Bounds on the magnetization of the Kondo lattice model on the dimerized chain at n = 1/3

Spin-½ electrons move on an infinite one-dimensional lattice with sites A and B in each cell. Each site i also has a localized spin ½, labelled i′. Each cell's bonds, with the far end's cell offset in brackets, are of two types:
  α (strong): A–B, with t = 1
  β (weak): B–A(1), with t = 0.3
Each site has two bonds.

  H = −Σ_bonds t T_ij + Σ_sites J_K S_i·S_i′,

with T_ij = Σ_σ (c†_iσ c_jσ + h.c.), n_i = n_i↑ + n_i↓ and S_i the spin at i. Here J_K = 4. There are n = 1/3 electrons per site, or 2/3 per cell. Let m be twice the total Sᶻ per site, and e(m) the lowest energy per site at that m. How large can m be in a ground state, with and without a field term −b m?

Bounds are rounded outwards (lower ones down, upper ones up), and trial values Φ up; a tiny safety margin can shift even round values. Percentages come from the printed numbers, and the percentage of saturation is rounded up.

Lower bounds come from Anderson's argument. In a symmetry-averaged state equivalent terms have equal means, so one cell of H − μ Σ n_i − 2bSᶻ has the same mean as any cluster operator h with the same total coefficient for each type of term. That mean is at least the lowest level of h over all particle numbers. All sites are equivalent. The coefficients are optimized on the sites A0 B0 A1, and then on A0 B0 A1 B1, there with T_ij and S_i·S_j allowed on further pairs, in 0.6 s a point. Sites are named by position, so B1 is site B of cell 1. Upper bounds are from matrix-product states of bond dimension up to 56. The gap between the two is given relative to the energy 0.2472 that the lowest trial state gains over uncorrelated sites, filled at random so as to minimize just the on-site terms. These have energy −1.0000.

At m = 1/3, with sites numbered from 1 as listed, the coefficients on three sites, at μ = −3.53 and b = 0, round to
  h = −T_12 − 0.3 T_23 + 3.29 S_1·S_1′ + 3.62 S_2·S_2′ + 1.09 S_3·S_3′ + 2.91 n_1 + 3.37 n_2 + 0.78 n_3 + 0.03 Sᶻ_1 − 0.03 Sᶻ_2.
With 0, 1, 2, … electrons the lowest levels are about 0.00, −0.218, −0.195, 0.80, 2.44, 7.61, 14.12. The proved minimum gives e ≥ [−0.2178 − 3.53 × 2/3]/2 ≥ −1.2856.

At m = 1, the coefficients on three sites, at μ = −1.86 and b = 1.78, round to
  h = −T_12 − 0.3 T_23 + 3.21 S_1·S_1′ + 3.95 S_2·S_2′ + 0.84 S_3·S_3′ + 1.48 n_1 + 1.93 n_2 + 0.31 n_3 − 2.87 Sᶻ_1 − 3.5 Sᶻ_2 − 0.75 Sᶻ_3 − 2.93 Sᶻ_1′ − 3.46 Sᶻ_2′ − 0.73 Sᶻ_3′.
The levels are about −3.56, −3.707, −3.63, −3.12, −2.27, 0.30, 3.88. The proved minimum gives e ≥ [−3.7068 − 1.86 × 2/3 + 1.78 × 2]/2 = −0.6934. A separate certificate, not shown, has less rounded coefficients, and its own minimum over all particle numbers gives −0.6921.

The table's other lower bounds, including all those on 4 sites, come from separate certificates that are not shown. Unless stated otherwise, what follows uses the better lower bound in each row. Full polarization is m = 4/3. Each certificate holds at every m, as a line of slope b below e(m).
m | lower bound, 3 sites | lower bound, 4 sites | upper bound | gap | the better bound's line
0 | −1.2855 | −1.2553 | −1.2470 | 3.4% | −1.2553
1/3 | −1.2856 | −1.2554 | −1.2471 | 3.4% | −1.2554
2/3 | −1.2794 | −1.2552 | −1.2472 | 3.2% | −1.8712 + 0.924m
1 | −0.6921 | −0.6676 | −0.6553 | 5.0% | −2.4366 + 1.769m
4/3 | −0.1001 | −0.0610 | −0.0499 | 4.5% | –
At full polarization any large enough b will do, so no line is listed.

Without a field, no line may lie above a trial energy at the ground state's m. Here the state with m = 2/3 reaches −1.2472, so m ≤ (−1.2472 + 2.4366)/1.769 ≤ 0.68. That is 51% of saturation at most. By convexity and spin reversal e(0) is the minimum, so full polarization costs at least −0.0610 + 1.2472 = 1.1862 and at most −0.0499 + 1.2553 = 1.2054 per site. To beat the state with m = 1, saturation needs b ≥ (−0.0610 + 0.6553)/(1/3) ≥ 1.782.

In a field, m minimizes e − bm. A line a + sm and a trial value Φ of e − bm then require a + (s − b)m ≤ Φ.
  At b = 0.4 the state with m = 2/3 reaches −1.5138, so m ≥ (−1.5138 + 1.2553)/(0 − 0.4) ≥ 0.64 and m ≤ (−1.5138 + 2.4366)/(1.769 − 0.4) ≤ 0.68.
  At b = 0.7 the state with m = 2/3 reaches −1.7138, so m ≥ (−1.7138 + 1.2553)/(0 − 0.7) ≥ 0.65 and m ≤ (−1.7138 + 2.4366)/(1.769 − 0.7) ≤ 0.68.
  At b = 1.1 the state with m = 2/3 reaches −1.9805, so m ≥ (−1.9805 + 1.2553)/(0 − 1.1) ≥ 0.65 and m ≤ (−1.9805 + 2.4366)/(1.769 − 1.1) ≤ 0.69.
  At b = 1.4 the state with m = 2/3 reaches −2.1805, so m ≥ (−2.1805 + 1.2553)/(0 − 1.4) ≥ 0.66 and m ≤ (−2.1805 + 2.4366)/(1.769 − 1.4) ≤ 0.70.

Convexity also brackets the field that holds a given m between chords (lower limits under 0.01 are left out):
  m = 1/3: b ≤ (−1.2472 + 1.2554)/(1/3) ≤ 0.03
  m = 2/3: b ≤ (−0.6553 + 1.2552)/(1/3) ≤ 1.80
  m = 1: b ≥ (−0.6676 + 1.2472)/(1/3) ≥ 1.73 and b ≤ (−0.0499 + 0.6676)/(1/3) ≤ 1.86